The Neumann gap of a polyomino of 24 squares

· · · A B C · · ·
· · · D E F G · ·
· · · · · H I J K
· · L M N O P Q R
S T U V · W · X ·

With ∂ψ/∂n = 0 on the boundary of these 24 unit squares, the continuum −∇² has λ₁ = 0. Bound λ₂. Where does the comparison with a graph lose?

Bounds are rounded outwards (lower ones down, upper ones up). Widths come from the printed bounds.

Let m be the mean of ψ on a square. Over adjacent pairs, Σ(m − m′)² ≤ ∫|∇ψ|², and the variance within the squares is at most ∫|∇ψ|²/π². Adding the variances between and within them gives 1/λ₂ ≤ 1/a + 1/π², where a is the gap of the squares' graph Laplacian.

Dropping AD, BE, GI, IP, JQ, KR and UV leaves a tree. Join every pair of squares by its path. By Cauchy–Schwarz, 24/a is at most the largest total length of the paths through one link.

link | smaller side | sizes | each side's summed distances to it | total length
HO | ABCDEFGHIJK | 11, 13 | 23, 34 | 11×13 + 13×23 + 11×34 = 816
NO | LMNSTUV | 7, 17 | 17, 44 | 7×17 + 17×17 + 7×44 = 716
MN | LMSTUV | 6, 18 | 11, 61 | 6×18 + 18×11 + 6×61 = 672
FH | ABCDEFG | 7, 17 | 10, 53 | 7×17 + 17×10 + 7×53 = 660
LM | LSTU | 4, 20 | 6, 80 | 4×20 + 20×6 + 4×80 = 520
LU | STU | 3, 21 | 3, 100 | 3×21 + 21×3 + 3×100 = 426
OP | PQRX | 4, 20 | 5, 59 | 4×20 + 20×5 + 4×59 = 416
CF | ABC | 3, 21 | 3, 74 | 3×21 + 21×3 + 3×74 = 348
PQ | QRX | 3, 21 | 2, 79 | 3×21 + 21×2 + 3×79 = 342
HI | IJK | 3, 21 | 3, 64 | 3×21 + 21×3 + 3×64 = 318
TU | ST | 2, 22 | 1, 121 | 2×22 + 22×1 + 2×121 = 308
BC | AB | 2, 22 | 1, 95 | 2×22 + 22×1 + 2×95 = 256
IJ | JK | 2, 22 | 1, 85 | 2×22 + 22×1 + 2×85 = 236
EF | DE | 2, 22 | 1, 77 | 2×22 + 22×1 + 2×77 = 220
ST | S | 1, 23 | 0, 143 | 23 + 143 = 166
AB | A | 1, 23 | 0, 117 | 23 + 117 = 140
JK | K | 1, 23 | 0, 107 | 23 + 107 = 130
QR | R | 1, 23 | 0, 101 | 23 + 101 = 124
QX | X | 1, 23 | 0, 101 | 23 + 101 = 124
DE | D | 1, 23 | 0, 99 | 23 + 99 = 122
MV | V | 1, 23 | 0, 89 | 23 + 89 = 112
FG | G | 1, 23 | 0, 79 | 23 + 79 = 102
OW | W | 1, 23 | 0, 67 | 23 + 67 = 90

So a ≥ 1/34 and λ₂ ≥ 0.0293. The full Laplacian has the diagonal (2, 3, 2, 2, 3, 4, 2, 3, 4, 3, 2, 2, 3, 2, 4, 3, 4, 2, 1, 2, 3, 2, 1, 1). With 0.0644 taken off it, the pivots are 1.94, 2.42, 1.52, 1.28, 1.15, 1.52, 1.28, 1.94, 1.98, 2.43, 1.52, 1.94, 2.42, 1.52, 2.38, 1.35, 1.96, 0.112, 0.936, 0.867, 1.02, −1.12, 0.791, 0.0061. Only V's is negative, so a > 0.0644 and λ₂ ≥ 0.0639. From above, try a bilinear ψ with these corner values:

  ·   ·   · −10 −10  −9  −9   ·   ·   ·
  ·   ·   · −10 −10  −9  −8  −7   ·   ·
  ·   ·   · −10 −10  −7  −6  −6  −7  −7
  ·   ·  17  15   9   0  −4  −6  −7  −7
 23  22  19  16  11   2  −2  −6  −7  −7
 23  22  20  16  15  −1   0  −7  −7   ·

Summed from A to X, ∫|∇ψ|² = (0 + 6 + 4 + 0 + 34 + 30 + 16 + 160 + 16 + 6 + 0 + 52 + 196 + 510 + 120 + 64 + 6 + 0 + 6 + 40 + 76 + 94 + 40 + 4)/6 = 740/3, ∫ψ² = (3600 + 3252 + 2758 + 3600 + 2932 + 2040 + 1648 + 724 + 1096 + 1524 + 1764 + 10126 + 5950 + 1344 + 96 + 760 + 1524 + 1764 + 18228 + 15520 + 11380 + 7612 + 16 + 1642)/36 = 25225/9 and ∫ψ = −1/4. Without its mean, ψ gives λ₂ ≤ 0.0881. On triangles of diameter h, Crouzeix–Raviart elements with Liu's correction, and conforming linear ones, give these lower and upper bounds:

h | edges | lower | upper | width/upper | time
1 | 162 | 0.0693 | 0.0885 | 22% | 10 ms
1/2 | 612 | 0.0744 | 0.0821 | 9.4% | 20 ms
1/4 | 2376 | 0.0766 | 0.0797 | 3.9% | 40 ms
1/8 | 9360 | 0.0774 | 0.0787 | 1.7% | 0.3 s (also bounding λ₃ to λ₆)

Test each step on an accurate normalized trial state, of energy 0.07808 (uncertified). Its Σ(m − m′)² is 0.0651, which is 83% of that energy. Its means carry 99.4% of the norm, and their Rayleigh quotient on the graph is 0.0655, against a ≈ 0.0645. The largest jumps in m are 0.13 at MN, 0.13 at NO, 0.066 at HO and 0.065 at LM.